Sums of squares for the gap of a qubit chain with a matrix-product ground state

On an infinite chain with the states |0⟩, |1⟩, Ω has amplitudes ⋯A(s₁)A(s₂)⋯, where
A(0) = [[2,0], [2,−2]]
A(1) = [[2,−1], [2,1]]
In H = Σhᵢ, each h projects 3 adjacent sites on the kernel of their density matrix in Ω. Bound the bulk gap Δ.

All bounds are rounded outwards (lower ones down, upper ones up).

The entries of A(s₁)A(s₂)A(s₃) give the 3-site states that occur in Ω:
(1,1): 8|000⟩ + 8|001⟩ + 4|010⟩ + 4|011⟩ + 8|100⟩ + 8|101⟩ − 2|110⟩ − 2|111⟩
(1,2): −4|001⟩ + 4|010⟩ − 6|011⟩ − 4|100⟩ + 6|110⟩ − 5|111⟩
(2,1): 8|000⟩ + 8|001⟩ − 8|010⟩ − 8|011⟩ + 8|100⟩ + 8|101⟩ + 10|110⟩ + 10|111⟩
(2,2): −8|000⟩ + 4|001⟩ + 8|010⟩ − 4|011⟩ + 4|100⟩ − 8|101⟩ + 2|110⟩ − 7|111⟩
They span 4 of 8 dimensions. Products of length 2 span all 2×2 matrices and 3 sites have exactly 4 zero-energy states. So on any longer stretch those differ only by their end indices, and Ω is the infinite chain's only one. The range of h, split into the parts P that it does not mix, is the orthogonal complement, spanned by these orthogonal vectors (squared norms in brackets):
P₁: φ₁ = |000⟩ − |101⟩ (2); φ₂ = |000⟩ − 8|011⟩ + |101⟩ − 8|110⟩ (130)
P₂: φ₃ = |001⟩ − |100⟩ (2); φ₄ = |001⟩ − 8|010⟩ + |100⟩ − 8|111⟩ (130)

The transfer map E(X) = ΣA(s)XA(s)ᵀ is [[8,−2,−2,1], [8,−2,−2,−1], [8,−2,−2,−1], [8,−2,−2,5]] on X₁₁,X₁₂,X₂₁,X₂₂. From x²(x − 1)(x − 8) = 0 its top eigenvalue is λ = 8, with left eigenvector L = [[4,−1], [−1,2]] and right R = [[2,1], [1,4]]. The next in modulus is 1, so the correlation length is 0.481.

Upper bound. Superpose, with phases zˣ = e^(ikx), the states in which site x has B in place of A, where B(0) = e₁₂ + e₂₂, B(1) = 0 in matrix units eᵢⱼ. A term of H feels only the copies with B under it, and each φ contributes:
φ | N = ⟨φ|BAA + zABA + z²AAB⟩ | tr(N†LNR)/‖φ‖²
φ₁ | 2ze₁₁ + (4−5z+4z²)e₁₂ − 6ze₂₁ + (4−3z+4z²)e₂₂ | 516 − 576 cos k + 256 cos 2k
φ₂ | (−48+6z)e₁₁ + (12−3z+12z²)e₁₂ + (−48+6z)e₂₁ + (12+3z−36z²)e₂₂ | 252 − (4032/65) cos k
φ₃ | 2ze₁₁ + (−4+4z−4z²)e₁₂ − 6ze₂₁ + (−4+6z−4z²)e₂₂ | 516 − 576 cos k + 256 cos 2k
φ₄ | (−48+6z)e₁₁ + (12−12z²)e₁₂ + (−48+6z)e₂₁ + (12−6z+36z²)e₂₂ | 252 − (4032/65) cos k
The sum 1536 − (82944/65) cos k + 512 cos 2k, over λ³tr(LR) = 7168, is the energy per site: 7/65 at k = 0. Copies 0,1,2,3 sites apart overlap by 1/7, −9/224, 9/256, 9/2048, and the Fourier sum of all overlaps is the squared norm per site, 1/7. So Δ ≤ 49/65. The single mode Σₓe^(ikx)(Oₓ − ⟨O⟩)Ω with O = |0⟩⟨1| and k = 0 gives 112/65. Optimizing B on 1, 2, 3, 4, 5, 6 sites (4, 8, 16, 32, 64, 128 parameters, 0.1 s) gives Δ ≤ 49/65, 49/65, 49/65, 49/65, 49/65, 49/65 at k = 0.

A short certificate, checked exactly, is M = (1/2){h₁,h₂} + (1/2){h₂,h₃} + {h₁,h₃} + (4/65)h₁ + (8/65)h₂ + (4/65)h₃ ≥ 0, with h² = h. The anticommutators have total weight 1 at each distance up to 2, as in H², and farther terms commute and have products ≥ 0. So the translates of M add up to at most H² − (49/65)H, and Δ ≥ 49/65.

Lower bounds. Let εₘ be the least nonzero level of m consecutive terms with open ends. Terms more than 2 apart commute, so their products are ≥ 0, and ‖h‖ ≤ 1. Squaring the block and adding its translates, as Knabe did, then gives Δ ≥ (mεₘ − 2²)/(m − 2). Gosset and Mozgunov's weights j(m + 1 − j) on the terms give (225/196)(ε₈ − 8/15) at m = 8. More flexibly, a semidefinite program makes Σᵢⱼhᵢhⱼ/(m − |i − j|) − γΣhᵢ/m + Y⊗1 − 1⊗Y ≥ 0 on the block, where Y acts on the excited states of m − 1 terms, within each class of strings that they connect. Over all translates Y cancels and only distant products are missing, so H² ≥ γH and Δ ≥ γ.
m | largest matrix | εₘ ≥ | Knabe | Gosset–Mozgunov | unknowns in Y | γ | seconds
3 | 16 | 0.8259 | none | none | 42 | 0.753846 | 0.02
4 | 32 | 0.8008 | none | none | – | not run | <0.01
5 | 64 | 0.7868 | none | none | – | not run | <0.01
6 | 128 | 0.7782 | 0.1673 | none | – | not run | 0.02
7 | 256 | 0.7725 | 0.2815 | 0.155 | – | not run | 0.1
8 | 512 | 0.7686 | 0.358 | 0.270 | – | not run | 0.5

What mattered at m = 3. Each version of that inequality is limited by a worst block state (uncertified), whose products at distance 0, 1, … add up to about the best γ, in units of its energy. With Y = 0 it has 25, 50, 25% of its energy on successive terms (averaged over degenerate states), whereas Y forces equal shares.
version | % of its energy in the leading parts of h | products by distance | γ
Y = 0 | P₁: 50, P₂: 50 | 1.000, −0.261, ≈0 | 0.738
full | P₁: 50, P₂: 50 | 1.000, −0.246, ≈0 | 0.753846
The best trial state puts 50, 50% of its energy in P₁, P₂.

So Δ = 49/65 exactly. A ring of 14 sites has gap 0.754 (uncertified), but these bounds are for the infinite chain.